What an optimal T2′ certificate looks like

Example 1: glycolonitrile with its O–C2 bond stretched to 2.90 Å, in 6-31G

Glycolonitrile (C₂H₃NO, SMILES OCC#N, with its heavy atoms numbered from the left), with its O–C2 bond stretched from 1.41 to 2.90 Å. Its nuclei are fixed at these points, in Å:
O 0.204 −1.222 −2.191
C2 −0.082 0.923 −0.26
C3 −0.037 0.457 1.114
N −0.028 0.046 2.18
H5 −0.449 −1.909 −2.015
H6 −1.027 1.475 −0.404
H7 0.755 1.608 −0.433
We keep 22 electrons in 38 localized RHF/6-31G orbitals, and freeze 8 core electrons. Filled in Hartree–Fock: 1 = sp(O), 2 = p(O), 3 = σ(O–C2), 4 = σ(O–H5), 5 = σ(C2–C3), 6 = σ(C2–H6), 7 = σ(C2–H7), 8 = σ(C3–N), 9 = π(C3–N), 10 = π′(C3–N), 11 = sp(N). Empty: 12 = σ*(O–C2), 13 = σ*(O–H5), 14 = σ*(C2–C3), 15 = σ*(C2–H6), 16 = σ*(C2–H7), 17 = σ*(C3–N), 18 = π*(C3–N), 19 = π*′(C3–N). Outer (empty, and beyond the valence shells): 20–23 = s, px, py, pz on O; 24–27 = s, px, py, pz on C2; 28–31 = s, px, py, pz on C3; 32–35 = s, px, py, pz on N; 36 = s on H5; 37 = s on H6; 38 = s on H7.

H is the Hamiltonian in these orbitals, defined by its integrals rounded to doubles, and E₀ is its lowest singlet energy, in this finite basis and not the continuum. Energies are in millihartree, measured from the Hartree–Fock energy, rounded to −206.43007 hartree. Hartree–Fock means the solution that our iterations reach, which need not be the lowest. Bounds are proved, rounding errors included, and other numbers are only computed. The bounds are rounded outwards, and the windows between them come from the printed numbers. A solve can stop short of its optimum, usually by under 0.1 millihartree, so two solves of the same program can differ slightly.

A lower bound L comes from a semidefinite program that writes H − L as a sum of squares, plus terms that vanish at this electron number and spin. The P, Q and G conditions supply the squares O†O in which O is a sum of terms a_p a_q (P), of terms a†_p a†_q (Q), or of terms a†_p a_q and a constant (G). The T2′ condition supplies (C + u)†(C + u) + (C + v)(C + v)†, whose three-body parts cancel. Here C is a sum of cubic terms a†_p a_q a_r, and u and v are sums of single annihilators. We use the doublet part of T2′, in which C has spin ½ and is a sum of terms E_pq a_r, where E_pq = a†_p↑ a_q↑ + a†_p↓ a_q↓. The dual program minimizes the energy over one- and two-electron density matrices that give the vanishing terms a zero mean and no allowed square a negative one. No real state need have these relaxed density matrices. A square's mean is a quadratic form in its coefficients, so each condition says that this form's matrix has no negative eigenvalue. To write it, we normal-order the terms with respect to Hartree–Fock, and count distinct products of spin-orbital operators as orthonormal.

An upper bound comes from a trial state, for which we try two or more choices of orbitals and starting point, suggested by a rough solve with T2′, and keep the most promising. Apart from the bound, we compute the state's second-order perturbation correction, from a random sample of its terms if there are too many to sum. After the rough solve, each solve starts near the trial state's density matrices or from an earlier solution, so a relaxed value that hardly affects the lower bound can stay too close to the trial state's.

A selected-CI trial state of about 2 million determinants in natural orbitals gives E₀ ≤ −544.7, and second-order perturbation theory would lower its energy by 12.1. P, Q and G give E₀ ≥ −686.4, so the window between the bounds is 141.7 wide. Adding T2′ gives E₀ ≥ −564.1, a window of 19.4.

Where the energy is. The pair energy of two occupied orbitals is the mean of the terms of H that move an electron from each into the empty orbitals.
pair (a selection) | in the trial state | relaxed, with P, Q and G | relaxed, with T2′ too
2,4: p(O), σ(O–H5) | −13.8 | −14.5 | −14.3
3,3: σ(O–C2), σ(O–C2) | −86.4 | −61.8 | −80.0
4,4: σ(O–H5), σ(O–H5) | −20.2 | −24.9 | −21.0
6,6: σ(C2–H6), σ(C2–H6) | −17.5 | −24.5 | −18.9
7,7: σ(C2–H7), σ(C2–H7) | −17.4 | −24.4 | −18.8
8,9: σ(C3–N), π(C3–N) | −16.1 | −21.2 | −17.1
8,10: σ(C3–N), π′(C3–N) | −17.4 | −23.1 | −18.5
9,9: π(C3–N), π(C3–N) | −20.1 | −24.0 | −20.7
9,10: π(C3–N), π′(C3–N) | −33.1 | −40.1 | −34.6
10,10: π′(C3–N), π′(C3–N) | −23.0 | −26.4 | −23.7
10,11: π′(C3–N), sp(N) | −12.2 | −15.9 | −13.2
11,11: sp(N), sp(N) | −12.4 | −19.7 | −13.5

Where the slack is. The certificate isn't unique, since a conserved quantity such as N̂ times an annihilator can be moved between C and u and v. We move all of those out of C, which makes its coefficients traceless. A block's weight is the sum of its squared coefficients, its rank counts its orthogonal squares that weigh over 1 millihartree, and its slack is the mean of its squares in the trial state. The slacks add up to the window, apart from rounding. A spin multiplet of squares counts once in the rank, and in full in the weight. With T2′, the ranks can depend on how many squares our solver starts with, and need not be what the optimum requires. With P, Q and G alone:
block | rank | weight | slack
singlet P | 344 | 22000 | 14.39
triplet P | 256 | 41000 | 13.79
singlet Q | 40 | 2800 | 11.13
triplet Q | 6 | 94 | 0.49
singlet G | 280 | 46000 | 75.81
triplet G | 167 | 20000 | 25.92
With T2′:
block | rank | weight | slack
singlet P | 111 | 6700 | 0.31
triplet P | 71 | 3700 | 0.01
singlet Q | 11 | 980 | 0.27
triplet Q | 0 | under 1 | 0.00
singlet G | 41 | 4800 | 2.74
triplet G | 9 | 120 | 0.00
T2′ | 42 | 60000 | 15.89

Dressed annihilators. The Hartree–Fock state is annihilated by a_s if s is empty and by a†_s if s is filled. So call a_s the leading term of s, in u if s is empty and in v if it is filled. Let Z be the Gram matrix of the T2′ squares' coefficients, shared equally between the two spins, and let W be its block on the leading terms. Column s of Z W⁻¹ defines a square τ_s with the coefficient 1 on the leading term of s and 0 on the other leading terms. Here W is nearly singular, so in forming the τ_s we don't count the leading terms of 2 and 12. With no repulsion, W could be f − μ on the empty orbitals and μ − f on the filled ones, for the Fock matrix f and a Fermi level μ. The table compares them, for the valence orbitals and one outer orbital of each type. It then gives, in thousandths, the trial state's mean of the leading term's square alone (n_s or 1 − n_s, for one spin), its mean of τ_s, and the mean of τ_s at the relaxed density matrices of P, Q and G, where a negative value is a violation. We start the solver with each W_ss near |f_ss − μ|. We stop it once the bound has settled, so a W_ss that hardly affects the bound can still be well off its optimal value.
orbital (a selection) | f_ss | W_ss | leading term alone | τ_s | τ_s, relaxed
1 sp(O) | −902 | 233 | 11.8 | 4.13 | −14.3
2 p(O) | −478 | 6 | 8.6 | – | –
3 σ(O–C2) | −356 | 33 | 335.3 | 10.34 | −35.5
4 σ(O–H5) | −946 | 461 | 14.6 | 1.44 | −5.7
5 σ(C2–C3) | −909 | 405 | 14.4 | 1.10 | −15.2
6 σ(C2–H6) | −775 | 311 | 14.7 | 0.98 | −10.1
7 σ(C2–H7) | −777 | 312 | 14.5 | 0.96 | −9.9
8 σ(C3–N) | −1245 | 688 | 8.8 | 0.61 | −6.4
9 π(C3–N) | −536 | 125 | 37.8 | 2.93 | −15.2
10 π′(C3–N) | −528 | 105 | 35.0 | 1.57 | −3.2
11 sp(N) | −647 | 117 | 12.1 | 2.09 | −3.9
12 σ*(O–C2) | 1 | 58 | 302.5 | – | –
13 σ*(O–H5) | 551 | 440 | 13.0 | 0.47 | −4.4
14 σ*(C2–C3) | 605 | 584 | 14.7 | 0.74 | −9.9
15 σ*(C2–H6) | 506 | 517 | 13.9 | 0.54 | −4.6
16 σ*(C2–H7) | 519 | 529 | 13.1 | 0.51 | −4.5
17 σ*(C3–N) | 1102 | 1051 | 9.2 | 0.45 | −5.8
18 π*(C3–N) | 258 | 285 | 57.2 | 1.38 | −23.3
19 π*′(C3–N) | 278 | 297 | 33.2 | 1.24 | −16.9
20 outer s(O) | 1511 | 1269 | 3.7 | 0.28 | −0.9
21 outer px(O) | 1239 | 1027 | 5.6 | 0.24 | −2.1
24 outer s(C2) | 1220 | 1195 | 1.4 | 0.14 | −0.6
25 outer px(C2) | 788 | 807 | 1.5 | 0.19 | −0.7
32 outer s(N) | 1693 | 1578 | 3.2 | 0.18 | −0.4
33 outer px(N) | 981 | 923 | 2.3 | 0.20 | −0.8
36 outer s(H5) | 894 | 788 | 0.8 | 0.14 | −0.4

Off the diagonal:
orbitals (a selection) | f_st | W_st
1,4 (occupied) | −333 | 241
8,11 (occupied) | −167 | 142
5,6 (occupied) | −123 | 103
5,7 (occupied) | −121 | 102
13,36 (empty) | 392 | 335
16,38 (empty) | 384 | 323
15,37 (empty) | 380 | 319
31,32 (empty) | −332 | −319

Double excitations. If the state has the amplitude t on the excitation i↑ j↓ → a↑ b↓, then to first order τ_a needs the term −t E_bj a_i and τ_i the term t E_jb a_a, in order to vanish on it. First-order perturbation theory with the diagonal of f gives t = −(ai|bj)/Δ, where Δ = f_aa + f_bb − f_ii − f_jj. The trial state's counterpart is ⟨a†_a↑ a†_b↓ a_j↓ a_i↑⟩.
i,j → a,b (a selection) | (ai|bj) | Δ | first-order t | trial state | coefficient in τ_a | in τ_i
2,2 → 21,21: p(O), p(O) → outer px(O), outer px(O) | 76 | 3434 | −0.022 | −0.025 | 0.027 | –
3,1 → 12,12: σ(O–C2), sp(O) → σ*(O–C2), σ*(O–C2) | −3 | 1260 | 0.002 | 0.036 | – | 0.061
3,3 → 12,12: σ(O–C2), σ(O–C2) → σ*(O–C2), σ*(O–C2) | 192 | 714 | −0.269 | −0.386 | – | −0.637
3,3 → 12,18: σ(O–C2), σ(O–C2) → σ*(O–C2), π*(C3–N) | 33 | 971 | −0.034 | −0.102 | – | −0.195
3,3 → 15,12: σ(O–C2), σ(O–C2) → σ*(C2–H6), σ*(O–C2) | −13 | 1219 | 0.011 | 0.034 | 0.005 | 0.053
3,3 → 16,12: σ(O–C2), σ(O–C2) → σ*(C2–H7), σ*(O–C2) | −11 | 1232 | 0.009 | 0.030 | 0.005 | 0.046
4,4 → 13,13: σ(O–H5), σ(O–H5) → σ*(O–H5), σ*(O–H5) | 184 | 2994 | −0.061 | −0.079 | 0.068 | −0.081
5,5 → 14,14: σ(C2–C3), σ(C2–C3) → σ*(C2–C3), σ*(C2–C3) | 154 | 3028 | −0.051 | −0.063 | 0.064 | −0.057
6,6 → 15,15: σ(C2–H6), σ(C2–H6) → σ*(C2–H6), σ*(C2–H6) | 158 | 2562 | −0.062 | −0.080 | 0.075 | −0.061
8,10 → 17,19: σ(C3–N), π′(C3–N) → σ*(C3–N), π*′(C3–N) | 120 | 3153 | −0.038 | −0.037 | 0.034 | −0.037
9,3 → 12,18: π(C3–N), σ(O–C2) → σ*(O–C2), π*(C3–N) | 13 | 1151 | −0.011 | −0.037 | – | −0.042
9,9 → 18,18: π(C3–N), π(C3–N) → π*(C3–N), π*(C3–N) | 152 | 1588 | −0.096 | −0.109 | 0.105 | −0.113
9,10 → 18,19: π(C3–N), π′(C3–N) → π*(C3–N), π*′(C3–N) | 125 | 1600 | −0.078 | −0.071 | 0.075 | −0.078
10,9 → 18,19: π′(C3–N), π(C3–N) → π*(C3–N), π*′(C3–N) | 15 | 1600 | −0.009 | −0.029 | 0.024 | −0.026
10,10 → 19,19: π′(C3–N), π′(C3–N) → π*′(C3–N), π*′(C3–N) | 159 | 1612 | −0.099 | −0.120 | 0.120 | −0.123
11,11 → 18,18: sp(N), sp(N) → π*(C3–N), π*(C3–N) | 61 | 1810 | −0.034 | −0.035 | 0.041 | −0.078
11,11 → 19,19: sp(N), sp(N) → π*′(C3–N), π*′(C3–N) | 56 | 1850 | −0.030 | −0.034 | 0.040 | −0.064
11,11 → 32,32: sp(N), sp(N) → outer s(N), outer s(N) | 95 | 4680 | −0.020 | −0.025 | 0.026 | −0.004

Other terms. These are the largest coefficients of E_pq a_r in some of the τ_s. Before each we give the integral (sr|pq), to which its product with a†_s contributes.

τ_9, led by π(C3–N):
p,q,r | (sr|pq) | coefficient
1,1,12: sp(O), sp(O), σ*(O–C2) | 30 | −0.29
20,20,12: outer s(O), outer s(O), σ*(O–C2) | 24 | −0.25
4,4,12: σ(O–H5), σ(O–H5), σ*(O–C2) | 25 | −0.25
2,2,12: p(O), p(O), σ*(O–C2) | 28 | −0.23
21,21,12: outer px(O), outer px(O), σ*(O–C2) | 24 | −0.23
13,13,12: σ*(O–H5), σ*(O–H5), σ*(O–C2) | 21 | −0.23
23,23,12: outer pz(O), outer pz(O), σ*(O–C2) | 26 | −0.22
22,22,12: outer py(O), outer py(O), σ*(O–C2) | 26 | −0.22

τ_14, led by σ*(C2–C3):
p,q,r | (sr|pq) | coefficient
11,11,11: sp(N), sp(N), sp(N) | −32 | −0.07
14,5,5: σ*(C2–C3), σ(C2–C3), σ(C2–C3) | 154 | 0.06
8,8,5: σ(C3–N), σ(C3–N), σ(C2–C3) | −105 | −0.06
19,19,5: π*′(C3–N), π*′(C3–N), σ(C2–C3) | −96 | −0.06
8,8,8: σ(C3–N), σ(C3–N), σ(C3–N) | 53 | 0.06
7,7,5: σ(C2–H7), σ(C2–H7), σ(C2–C3) | 89 | 0.05
6,6,5: σ(C2–H6), σ(C2–H6), σ(C2–C3) | 88 | 0.05
17,17,5: σ*(C3–N), σ*(C3–N), σ(C2–C3) | −111 | −0.05

τ_18, led by π*(C3–N):
p,q,r | (sr|pq) | coefficient
11,11,9: sp(N), sp(N), π(C3–N) | −169 | −0.13
11,11,18: sp(N), sp(N), π*(C3–N) | 514 | 0.12
9,9,18: π(C3–N), π(C3–N), π*(C3–N) | 512 | 0.11
18,9,9: π*(C3–N), π(C3–N), π(C3–N) | 152 | 0.10
8,9,11: σ(C3–N), π(C3–N), sp(N) | −39 | −0.10
11,9,11: sp(N), π(C3–N), sp(N) | −45 | −0.10
5,5,9: σ(C2–C3), σ(C2–C3), π(C3–N) | 118 | 0.09
8,8,18: σ(C3–N), σ(C3–N), π*(C3–N) | 583 | 0.09

How the squares rebuild H. The term a†_s↑ a†_p↓ a_q↓ a_r↑ has the coefficient (sr|pq) in H. The T2′ squares supply it through products of a cubic term with a single operator from u or v, which can carry any of the four indices, and through products of two cubic terms. Up to rounding, the parts in each row add up to the integral.
integral (a selection) | value | single s | single r | single p | single q | two cubic terms | P | Q and G
(1,2|1,2) | 123 | 45 | 2 | 45 | 2 | −7 | 0 | 37
(1,2|20,21) | 56 | 22 | 1 | 3 | 21 | 7 | 1 | 0
(1,3|1,12) | 55 | 25 | 0 | 25 | 1 | −1 | 0 | 6
(3,12|3,12) | 192 | 27 | 15 | 27 | 15 | 86 | 3 | 19
(4,13|4,13) | 184 | 30 | 38 | 30 | 38 | 6 | 8 | 34
(6,37|15,37) | −72 | −8 | −25 | 0 | −26 | 1 | −14 | −1
(7,38|16,38) | −72 | −8 | −25 | 0 | −26 | 1 | −13 | −1
(8,10|8,10) | 80 | 25 | 4 | 25 | 4 | 6 | 0 | 15
(8,10|17,19) | 58 | 15 | 6 | 11 | 19 | 7 | 0 | 0
(13,36|13,36) | 95 | −8 | 25 | −8 | 25 | −6 | 66 | 1
(16,38|16,38) | 89 | −5 | −9 | −5 | −9 | −4 | 120 | 1

Example 2: formaldoxime with its C–N–O angle at 135°, in 6-31G

The definitions and methods carry over from above, with every symbol now referring to this example.

Formaldoxime (CH₃NO, SMILES C=NO), with its C–N–O angle set to 135°. Its nuclei are fixed at these points, in Å:
C −0.217 −1.224 0
N 0.337 −0.097 0
O −0.112 1.216 0
H4 −1.292 −1.38 0
H5 0.436 −2.079 0
H6 0.695 1.751 0
We keep 18 electrons in 30 localized RHF/6-31G orbitals, and freeze 6 core electrons. Filled in Hartree–Fock: 1 = σ(C–N), 2 = πz(C–N), 3 = σ(C–H4), 4 = σ(C–H5), 5 = sp(N), 6 = σ(N–O), 7 = sp(O), 8 = pz(O), 9 = σ(O–H6). Empty: 10 = σ*(C–N), 11 = πz*(C–N), 12 = σ*(C–H4), 13 = σ*(C–H5), 14 = σ*(N–O), 15 = σ*(O–H6). Outer (empty, and beyond the valence shells): 16–19 = s, px, py, pz on C; 20–23 = s, px, py, pz on N; 24–27 = s, px, py, pz on O; 28 = s on H4; 29 = s on H5; 30 = s on H6.

Energies are in millihartree, measured from the Hartree–Fock energy, rounded to −168.73775 hartree.

A selected-CI trial state of about 1 million determinants in localized orbitals gives E₀ ≤ −352.0, and second-order perturbation theory would lower its energy by 4.9. P, Q and G give E₀ ≥ −456.7, so the window between the bounds is 104.7 wide. Adding T2′ gives E₀ ≥ −360.2, a window of 8.2.

Where the energy is.
pair (a selection) | in the trial state | relaxed, with P, Q and G | relaxed, with T2′ too
1,2: σ(C–N), πz(C–N) | −21.9 | −27.3 | −22.4
2,2: πz(C–N), πz(C–N) | −29.4 | −32.9 | −29.6
2,5: πz(C–N), sp(N) | −14.2 | −18.1 | −14.8
4,4: σ(C–H5), σ(C–H5) | −18.1 | −24.3 | −18.5
5,5: sp(N), sp(N) | −12.2 | −18.3 | −12.7
6,6: σ(N–O), σ(N–O) | −23.5 | −28.3 | −23.8
6,8: σ(N–O), pz(O) | −17.4 | −21.7 | −18.0
9,9: σ(O–H6), σ(O–H6) | −19.4 | −24.6 | −19.8

Where the slack is. With P, Q and G alone:
block | rank | weight | slack
singlet P | 217 | 15000 | 8.75
triplet P | 161 | 30000 | 9.55
singlet Q | 28 | 2600 | 7.42
triplet Q | 7 | 940 | 2.74
singlet G | 199 | 38000 | 57.53
triplet G | 116 | 17000 | 18.63
With T2′:
block | rank | weight | slack
singlet P | 92 | 6700 | 0.11
triplet P | 63 | 4600 | 0.01
singlet Q | 4 | 450 | 0.08
triplet Q | 0 | under 1 | 0.00
singlet G | 19 | 2900 | 1.16
triplet G | 12 | 290 | 0.00
T2′ | 33 | 46000 | 6.76

Dressed annihilators.
orbital (a selection) | f_ss | W_ss | leading term alone | τ_s | τ_s, relaxed
1 σ(C–N) | −1097 | 736 | 11.7 | 0.35 | −8.5
2 πz(C–N) | −469 | 221 | 45.7 | 0.80 | −12.2
3 σ(C–H4) | −713 | 429 | 13.7 | 0.42 | −7.3
4 σ(C–H5) | −721 | 440 | 14.0 | 0.44 | −8.7
5 sp(N) | −544 | 214 | 14.0 | 0.96 | 1.5
6 σ(N–O) | −940 | 617 | 22.7 | 0.54 | −9.1
7 sp(O) | −808 | 461 | 9.6 | 0.42 | −3.1
8 pz(O) | −544 | 224 | 15.1 | 0.73 | −5.3
9 σ(O–H6) | −1034 | 710 | 13.0 | 0.28 | −4.7
10 σ*(C–N) | 852 | 645 | 11.3 | 0.30 | −6.8
11 πz*(C–N) | 225 | 92 | 48.1 | 1.16 | −15.3
12 σ*(C–H4) | 635 | 482 | 11.8 | 0.30 | −5.2
13 σ*(C–H5) | 632 | 473 | 10.5 | 0.25 | −3.6
14 σ*(N–O) | 485 | 271 | 24.8 | 0.72 | −10.7
15 σ*(O–H6) | 510 | 342 | 12.0 | 0.28 | −1.6
16 outer s(C) | 960 | 826 | 1.3 | 0.08 | −0.6
17 outer px(C) | 937 | 803 | 1.6 | 0.09 | −0.4
20 outer s(N) | 1431 | 1237 | 2.7 | 0.10 | −0.8
21 outer px(N) | 1086 | 905 | 5.4 | 0.14 | −1.1
24 outer s(O) | 1819 | 1594 | 3.1 | 0.08 | −0.6
25 outer px(O) | 1329 | 1117 | 4.7 | 0.12 | −1.0
28 outer s(H4) | 835 | 703 | 1.4 | 0.08 | 0.0

Off the diagonal:
orbitals (a selection) | f_st | W_st
7,9 (occupied) | −269 | 246
6,7 (occupied) | −212 | 184
6,9 (occupied) | −202 | 170
5,6 (occupied) | −148 | 130
13,29 (empty) | 403 | 334
12,28 (empty) | 391 | 326
15,30 (empty) | 381 | 316
10,18 (empty) | −248 | −202

Double excitations.
i,j → a,b (a selection) | (ai|bj) | Δ | first-order t | trial state | coefficient in τ_a | in τ_i
1,1 → 10,10: σ(C–N), σ(C–N) → σ*(C–N), σ*(C–N) | 159 | 3898 | −0.041 | −0.048 | 0.047 | −0.047
1,2 → 10,11: σ(C–N), πz(C–N) → σ*(C–N), πz*(C–N) | 121 | 2643 | −0.046 | −0.047 | 0.050 | −0.049
2,1 → 10,11: πz(C–N), σ(C–N) → σ*(C–N), πz*(C–N) | 28 | 2643 | −0.011 | −0.021 | 0.015 | −0.022
2,2 → 11,11: πz(C–N), πz(C–N) → πz*(C–N), πz*(C–N) | 159 | 1388 | −0.115 | −0.162 | 0.163 | −0.170
2,6 → 11,14: πz(C–N), σ(N–O) → πz*(C–N), σ*(N–O) | −52 | 2119 | 0.025 | 0.022 | −0.023 | 0.023
2,8 → 11,11: πz(C–N), pz(O) → πz*(C–N), πz*(C–N) | −8 | 1463 | 0.005 | 0.028 | −0.036 | 0.024
3,3 → 12,12: σ(C–H4), σ(C–H4) → σ*(C–H4), σ*(C–H4) | 157 | 2696 | −0.058 | −0.079 | 0.070 | −0.067
3,3 → 28,28: σ(C–H4), σ(C–H4) → outer s(H4), outer s(H4) | 74 | 3096 | −0.024 | −0.026 | 0.024 | −0.020
4,4 → 13,13: σ(C–H5), σ(C–H5) → σ*(C–H5), σ*(C–H5) | 157 | 2706 | −0.058 | −0.079 | 0.072 | −0.063
4,4 → 29,29: σ(C–H5), σ(C–H5) → outer s(H5), outer s(H5) | 71 | 3132 | −0.023 | −0.025 | 0.021 | −0.019
5,5 → 11,11: sp(N), sp(N) → πz*(C–N), πz*(C–N) | 39 | 1538 | −0.025 | −0.029 | 0.032 | −0.053
5,5 → 14,14: sp(N), sp(N) → σ*(N–O), σ*(N–O) | 36 | 2058 | −0.017 | −0.026 | 0.032 | −0.040
5,5 → 20,21: sp(N), sp(N) → outer s(N), outer px(N) | 62 | 3605 | −0.017 | −0.022 | 0.024 | −0.006
5,5 → 21,21: sp(N), sp(N) → outer px(N), outer px(N) | 92 | 3260 | −0.028 | −0.036 | 0.037 | −0.017
6,6 → 14,14: σ(N–O), σ(N–O) → σ*(N–O), σ*(N–O) | 210 | 2850 | −0.074 | −0.095 | 0.090 | −0.098
6,8 → 14,27: σ(N–O), pz(O) → σ*(N–O), outer pz(O) | 88 | 3163 | −0.028 | −0.026 | 0.026 | −0.028
7,7 → 24,25: sp(O), sp(O) → outer s(O), outer px(O) | −76 | 4764 | 0.016 | 0.021 | −0.022 | 0.013
7,7 → 25,25: sp(O), sp(O) → outer px(O), outer px(O) | 90 | 4274 | −0.021 | −0.027 | 0.029 | −0.024
7,8 → 25,27: sp(O), pz(O) → outer px(O), outer pz(O) | −78 | 3875 | 0.020 | 0.022 | −0.023 | 0.020
8,6 → 11,14: pz(O), σ(N–O) → πz*(C–N), σ*(N–O) | −52 | 2194 | 0.024 | 0.029 | −0.033 | 0.034
8,8 → 11,11: pz(O), pz(O) → πz*(C–N), πz*(C–N) | 26 | 1538 | −0.017 | −0.021 | 0.027 | −0.027
8,8 → 27,27: pz(O), pz(O) → outer pz(O), outer pz(O) | 147 | 3476 | −0.042 | −0.046 | 0.048 | −0.022
9,8 → 15,27: σ(O–H6), pz(O) → σ*(O–H6), outer pz(O) | −95 | 3282 | 0.029 | 0.028 | −0.025 | 0.025
9,9 → 15,15: σ(O–H6), σ(O–H6) → σ*(O–H6), σ*(O–H6) | 178 | 3088 | −0.058 | −0.075 | 0.063 | −0.068

Other terms.

τ_8, led by pz(O):
p,q,r | (sr|pq) | coefficient
27,27,8: outer pz(O), outer pz(O), pz(O) | 636 | −0.21
9,9,8: σ(O–H6), σ(O–H6), pz(O) | 651 | −0.18
7,7,8: sp(O), sp(O), pz(O) | 715 | −0.18
25,25,8: outer px(O), outer px(O), pz(O) | 555 | −0.17
24,24,8: outer s(O), outer s(O), pz(O) | 574 | −0.17
15,15,8: σ*(O–H6), σ*(O–H6), pz(O) | 537 | −0.16
26,26,8: outer py(O), outer py(O), pz(O) | 535 | −0.14
30,30,8: outer s(H6), outer s(H6), pz(O) | 357 | −0.14

τ_11, led by πz*(C–N):
p,q,r | (sr|pq) | coefficient
5,5,2: sp(N), sp(N), πz(C–N) | −166 | −0.21
3,3,2: σ(C–H4), σ(C–H4), πz(C–N) | 105 | 0.18
4,4,2: σ(C–H5), σ(C–H5), πz(C–N) | 101 | 0.18
13,13,2: σ*(C–H5), σ*(C–H5), πz(C–N) | 94 | 0.17
11,2,2: πz*(C–N), πz(C–N), πz(C–N) | 159 | 0.16
16,16,2: outer s(C), outer s(C), πz(C–N) | 69 | 0.16
19,19,2: outer pz(C), outer pz(C), πz(C–N) | 92 | 0.16
12,12,2: σ*(C–H4), σ*(C–H4), πz(C–N) | 95 | 0.16

How the squares rebuild H.
integral (a selection) | value | single s | single r | single p | single q | two cubic terms | P | Q and G
(1,2|1,2) | 71 | 21 | 6 | 21 | 6 | 6 | 0 | 10
(1,2|20,23) | 49 | 24 | 8 | 3 | 4 | 10 | 0 | 0
(2,11|23,11) | −80 | −17 | −1 | −29 | 2 | −17 | 1 | −20
(6,14|6,14) | 210 | 55 | 25 | 55 | 25 | 15 | 1 | 36
(6,14|26,14) | 80 | 32 | 0 | 25 | −9 | 11 | 0 | 22
(7,8|7,8) | 97 | 13 | 7 | 13 | 7 | −1 | 0 | 58
(8,9|8,15) | 31 | 6 | 1 | 5 | 16 | 1 | 0 | 2
(8,9|24,27) | 52 | 7 | 23 | 18 | 1 | 4 | 0 | 0
(9,15|9,15) | 178 | 42 | 29 | 42 | 29 | −4 | 12 | 27
(13,29|13,29) | 84 | −4 | −22 | −4 | −22 | −5 | 140 | 0
(15,30|15,30) | 101 | −3 | 1 | −3 | 1 | −9 | 113 | 1

Example 3: malononitrile with its C4–N5 bond stretched to 1.35 Å, in 6-31G

The definitions and methods carry over from above, with every symbol now referring to this example.

Malononitrile (C₃H₂N₂, SMILES N#CCC#N, with its heavy atoms numbered from the left), with its C4–N5 bond stretched from 1.14 to 1.35 Å. Its nuclei are fixed at these points, in Å:
N1 −0.673 −2.133 0
C2 0.015 −1.223 0
C3 0.889 −0.069 0
C4 0.104 1.147 0
N5 −0.626 2.283 0
H6 1.521 −0.093 −0.894
H7 1.521 −0.093 0.894
We keep 24 electrons in 44 localized RHF/6-31G orbitals, and freeze 10 core electrons. Filled in Hartree–Fock: 1 = sp(N1), 2 = σ(N1–C2), 3 = π(N1–C2), 4 = πz(N1–C2), 5 = σ(C2–C3), 6 = σ(C3–C4), 7 = σ(C3–H6), 8 = σ(C3–H7), 9 = σ(C4–N5), 10 = π(C4–N5), 11 = πz(C4–N5), 12 = sp(N5). Empty: 13 = σ*(N1–C2), 14 = π*(N1–C2), 15 = πz*(N1–C2), 16 = σ*(C2–C3), 17 = σ*(C3–C4), 18 = σ*(C3–H6), 19 = σ*(C3–H7), 20 = σ*(C4–N5), 21 = π*(C4–N5), 22 = πz*(C4–N5). Outer (empty, and beyond the valence shells): 23–26 = s, px, py, pz on N1; 27–30 = s, px, py, pz on C2; 31–34 = s, px, py, pz on C3; 35–38 = s, px, py, pz on C4; 39–42 = s, px, py, pz on N5; 43 = s on H6; 44 = s on H7.

Energies are in millihartree, measured from the Hartree–Fock energy, rounded to −223.45815 hartree.

A selected-CI trial state of about 2 million determinants in localized orbitals gives E₀ ≤ −546.0, and second-order perturbation theory would lower its energy by 14.7. P, Q and G give E₀ ≥ −728.1, so the window between the bounds is 182.1 wide. Adding T2′ gives E₀ ≥ −570.8, a window of 24.8.

Where the energy is.
pair (a selection) | in the trial state | relaxed, with P, Q and G | relaxed, with T2′ too
3,3: π(N1–C2), π(N1–C2) | −23.1 | −26.7 | −23.9
3,4: π(N1–C2), πz(N1–C2) | −35.5 | −42.8 | −37.3
4,4: πz(N1–C2), πz(N1–C2) | −23.1 | −26.5 | −23.8
8,8: σ(C3–H7), σ(C3–H7) | −17.9 | −24.8 | −18.7
9,11: σ(C4–N5), πz(C4–N5) | −24.7 | −30.3 | −26.0
10,10: π(C4–N5), π(C4–N5) | −30.2 | −34.0 | −31.2
10,11: π(C4–N5), πz(C4–N5) | −41.6 | −50.3 | −43.4
11,11: πz(C4–N5), πz(C4–N5) | −29.8 | −33.5 | −30.7

Where the slack is. With P, Q and G alone:
block | rank | weight | slack
singlet P | 492 | 26000 | 17.17
triplet P | 373 | 48000 | 14.54
singlet Q | 44 | 2800 | 12.99
triplet Q | 4 | 230 | 0.96
singlet G | 367 | 54000 | 104.67
triplet G | 211 | 23000 | 31.67
With T2′:
block | rank | weight | slack
singlet P | 146 | 9100 | 0.27
triplet P | 122 | 7600 | 0.02
singlet Q | 3 | 380 | 0.17
triplet Q | 0 | under 1 | 0.00
singlet G | 26 | 4700 | 3.50
triplet G | 15 | 220 | 0.00
T2′ | 48 | 68000 | 20.72

Dressed annihilators.
orbital (a selection) | f_ss | W_ss | leading term alone | τ_s | τ_s, relaxed
1 sp(N1) | −635 | 208 | 11.8 | 1.18 | −5.0
2 σ(N1–C2) | −1234 | 778 | 8.9 | 0.53 | −6.1
3 π(N1–C2) | −522 | 190 | 35.1 | 1.33 | −8.4
4 πz(N1–C2) | −520 | 187 | 34.9 | 1.23 | −7.2
5 σ(C2–C3) | −903 | 499 | 13.6 | 1.21 | −17.4
6 σ(C3–C4) | −921 | 506 | 14.1 | 1.28 | −18.5
7 σ(C3–H6) | −765 | 402 | 13.6 | 1.12 | −12.2
8 σ(C3–H7) | −765 | 402 | 13.6 | 1.12 | −12.2
9 σ(C4–N5) | −1019 | 585 | 17.0 | 0.86 | −8.7
10 π(C4–N5) | −457 | 137 | 57.3 | 2.14 | −9.8
11 πz(C4–N5) | −456 | 134 | 57.0 | 2.10 | −8.3
12 sp(N5) | −735 | 271 | 12.4 | 1.36 | −7.4
13 σ*(N1–C2) | 1118 | 1005 | 9.0 | 0.45 | −4.7
14 π*(N1–C2) | 282 | 239 | 33.5 | 1.40 | −13.0
15 πz*(N1–C2) | 287 | 244 | 33.1 | 1.24 | −12.8
16 σ*(C2–C3) | 626 | 529 | 11.6 | 0.96 | −8.7
17 σ*(C3–C4) | 611 | 516 | 12.3 | 1.08 | −9.7
18 σ*(C3–H6) | 523 | 460 | 10.8 | 0.68 | −3.2
19 σ*(C3–H7) | 523 | 461 | 10.8 | 0.69 | −3.2
20 σ*(C4–N5) | 688 | 592 | 17.2 | 0.78 | −8.7
21 π*(C4–N5) | 178 | 144 | 55.2 | 2.71 | −18.4
22 πz*(C4–N5) | 184 | 150 | 54.4 | 2.48 | −18.6
23 outer s(N1) | 1715 | 1566 | 3.1 | 0.17 | −0.4
24 outer px(N1) | 970 | 866 | 2.6 | 0.24 | −0.8
27 outer s(C2) | 918 | 852 | 1.4 | 0.26 | −0.7
28 outer px(C2) | 895 | 825 | 1.4 | 0.21 | −0.6
43 outer s(H6) | 835 | 779 | 0.9 | 0.13 | 0.1

Off the diagonal:
orbitals (a selection) | f_st | W_st
9,12 (occupied) | −245 | 197
1,2 (occupied) | −167 | 143
5,6 (occupied) | −114 | 98
6,7 (occupied) | −98 | 87
18,43 (empty) | 394 | 331
13,27 (empty) | 295 | 258
13,16 (empty) | 289 | 261
23,29 (empty) | 284 | 279

Double excitations.
i,j → a,b (a selection) | (ai|bj) | Δ | first-order t | trial state | coefficient in τ_a | in τ_i
1,1 → 14,14: sp(N1), sp(N1) → π*(N1–C2), π*(N1–C2) | 59 | 1834 | −0.032 | −0.038 | 0.041 | −0.064
1,1 → 15,15: sp(N1), sp(N1) → πz*(N1–C2), πz*(N1–C2) | 57 | 1844 | −0.031 | −0.037 | 0.040 | −0.062
1,1 → 23,23: sp(N1), sp(N1) → outer s(N1), outer s(N1) | 95 | 4700 | −0.020 | −0.025 | 0.027 | −0.015
2,3 → 13,14: σ(N1–C2), π(N1–C2) → σ*(N1–C2), π*(N1–C2) | 120 | 3156 | −0.038 | −0.037 | 0.034 | −0.036
3,3 → 14,14: π(N1–C2), π(N1–C2) → π*(N1–C2), π*(N1–C2) | 160 | 1608 | −0.100 | −0.122 | 0.119 | −0.117
3,4 → 14,15: π(N1–C2), πz(N1–C2) → π*(N1–C2), πz*(N1–C2) | 128 | 1611 | −0.079 | −0.076 | 0.082 | −0.080
4,3 → 14,15: πz(N1–C2), π(N1–C2) → π*(N1–C2), πz*(N1–C2) | 16 | 1611 | −0.010 | −0.031 | 0.026 | −0.026
4,4 → 15,15: πz(N1–C2), πz(N1–C2) → πz*(N1–C2), πz*(N1–C2) | 159 | 1614 | −0.099 | −0.121 | 0.117 | −0.117
5,5 → 16,16: σ(C2–C3), σ(C2–C3) → σ*(C2–C3), σ*(C2–C3) | 153 | 3058 | −0.050 | −0.065 | 0.065 | −0.056
6,6 → 17,17: σ(C3–C4), σ(C3–C4) → σ*(C3–C4), σ*(C3–C4) | 150 | 3064 | −0.049 | −0.063 | 0.064 | −0.056
7,7 → 18,18: σ(C3–H6), σ(C3–H6) → σ*(C3–H6), σ*(C3–H6) | 156 | 2576 | −0.061 | −0.081 | 0.079 | −0.063
7,7 → 43,43: σ(C3–H6), σ(C3–H6) → outer s(H6), outer s(H6) | 67 | 3200 | −0.021 | −0.021 | 0.019 | −0.016
9,9 → 20,20: σ(C4–N5), σ(C4–N5) → σ*(C4–N5), σ*(C4–N5) | 169 | 3414 | −0.050 | −0.059 | 0.053 | −0.053
9,10 → 20,21: σ(C4–N5), π(C4–N5) → σ*(C4–N5), π*(C4–N5) | 129 | 2342 | −0.055 | −0.053 | 0.051 | −0.053
10,9 → 20,21: π(C4–N5), σ(C4–N5) → σ*(C4–N5), π*(C4–N5) | 28 | 2342 | −0.012 | −0.027 | 0.019 | −0.025
10,10 → 21,21: π(C4–N5), π(C4–N5) → π*(C4–N5), π*(C4–N5) | 164 | 1270 | −0.129 | −0.163 | 0.170 | −0.150
10,11 → 21,22: π(C4–N5), πz(C4–N5) → π*(C4–N5), πz*(C4–N5) | 132 | 1275 | −0.104 | −0.093 | 0.112 | −0.098
11,9 → 20,22: πz(C4–N5), σ(C4–N5) → σ*(C4–N5), πz*(C4–N5) | 28 | 2347 | −0.012 | −0.027 | 0.018 | −0.025
11,10 → 21,22: πz(C4–N5), π(C4–N5) → π*(C4–N5), πz*(C4–N5) | 15 | 1275 | −0.012 | −0.049 | 0.043 | −0.039
11,11 → 22,22: πz(C4–N5), πz(C4–N5) → πz*(C4–N5), πz*(C4–N5) | 161 | 1280 | −0.126 | −0.161 | 0.166 | −0.148
12,12 → 22,22: sp(N5), sp(N5) → πz*(C4–N5), πz*(C4–N5) | 60 | 1838 | −0.033 | −0.036 | 0.044 | −0.068
12,12 → 39,39: sp(N5), sp(N5) → outer s(N5), outer s(N5) | 92 | 4590 | −0.020 | −0.025 | 0.026 | −0.016

Other terms.

τ_3, led by π(N1–C2):
p,q,r | (sr|pq) | coefficient
1,1,14: sp(N1), sp(N1), π*(N1–C2) | 173 | −0.18
24,24,3: outer px(N1), outer px(N1), π(N1–C2) | 411 | −0.13
24,24,14: outer px(N1), outer px(N1), π*(N1–C2) | 111 | −0.13
25,25,3: outer py(N1), outer py(N1), π(N1–C2) | 395 | −0.12
14,14,3: π*(N1–C2), π*(N1–C2), π(N1–C2) | 532 | −0.12
25,25,14: outer py(N1), outer py(N1), π*(N1–C2) | 104 | −0.12
28,28,3: outer px(C2), outer px(C2), π(N1–C2) | 366 | −0.12
23,23,3: outer s(N1), outer s(N1), π(N1–C2) | 451 | −0.12

τ_4, led by πz(N1–C2):
p,q,r | (sr|pq) | coefficient
1,1,15: sp(N1), sp(N1), πz*(N1–C2) | 173 | −0.17
26,26,4: outer pz(N1), outer pz(N1), πz(N1–C2) | 435 | −0.15
30,30,4: outer pz(C2), outer pz(C2), πz(N1–C2) | 387 | −0.15
26,26,15: outer pz(N1), outer pz(N1), πz*(N1–C2) | 120 | −0.13
15,15,4: πz*(N1–C2), πz*(N1–C2), πz(N1–C2) | 530 | −0.12
4,15,15: πz(N1–C2), πz*(N1–C2), πz*(N1–C2) | 159 | −0.12
23,23,4: outer s(N1), outer s(N1), πz(N1–C2) | 454 | −0.12
4,4,4: πz(N1–C2), πz(N1–C2), πz(N1–C2) | 524 | −0.11

τ_14, led by π*(N1–C2):
p,q,r | (sr|pq) | coefficient
1,1,3: sp(N1), sp(N1), π(N1–C2) | 173 | 0.19
3,3,14: π(N1–C2), π(N1–C2), π*(N1–C2) | 532 | 0.14
1,3,1: sp(N1), π(N1–C2), sp(N1) | 47 | 0.13
1,1,14: sp(N1), sp(N1), π*(N1–C2) | 508 | 0.13
14,3,3: π*(N1–C2), π(N1–C2), π(N1–C2) | 160 | 0.12
14,14,14: π*(N1–C2), π*(N1–C2), π*(N1–C2) | 564 | 0.12
23,23,3: outer s(N1), outer s(N1), π(N1–C2) | 117 | 0.11
2,2,14: σ(N1–C2), σ(N1–C2), π*(N1–C2) | 590 | 0.11

τ_22, led by πz*(C4–N5):
p,q,r | (sr|pq) | coefficient
12,12,11: sp(N5), sp(N5), πz(C4–N5) | −184 | −0.26
12,11,12: sp(N5), πz(C4–N5), sp(N5) | −56 | −0.23
39,39,11: outer s(N5), outer s(N5), πz(C4–N5) | −122 | −0.18
39,42,12: outer s(N5), outer pz(N5), sp(N5) | −57 | −0.17
22,11,11: πz*(C4–N5), πz(C4–N5), πz(C4–N5) | 161 | 0.17
11,11,22: πz(C4–N5), πz(C4–N5), πz*(C4–N5) | 494 | 0.15
21,10,42: π*(C4–N5), π(C4–N5), outer pz(N5) | −64 | 0.15
12,12,22: sp(N5), sp(N5), πz*(C4–N5) | 474 | 0.14

How the squares rebuild H.
integral (a selection) | value | single s | single r | single p | single q | two cubic terms | P | Q and G
(2,3|2,3) | 80 | 25 | 6 | 25 | 6 | 6 | 0 | 12
(2,4|2,4) | 80 | 25 | 6 | 25 | 6 | 6 | 0 | 12
(2,4|13,15) | 58 | 15 | 10 | 12 | 16 | 6 | 0 | 0
(8,44|19,44) | −71 | −13 | −20 | 0 | −24 | 1 | −15 | 0
(9,20|9,20) | 169 | 31 | 33 | 31 | 33 | 6 | 1 | 36
(10,21|10,21) | 164 | 23 | 25 | 23 | 25 | 33 | 1 | 36
(11,22|42,22) | −76 | −5 | −1 | −25 | 16 | −32 | 1 | −29
(19,44|19,44) | 88 | −2 | −11 | −2 | −11 | −3 | 115 | 1
(27,30|27,30) | 79 | 1 | −1 | 1 | −1 | 13 | 64 | 0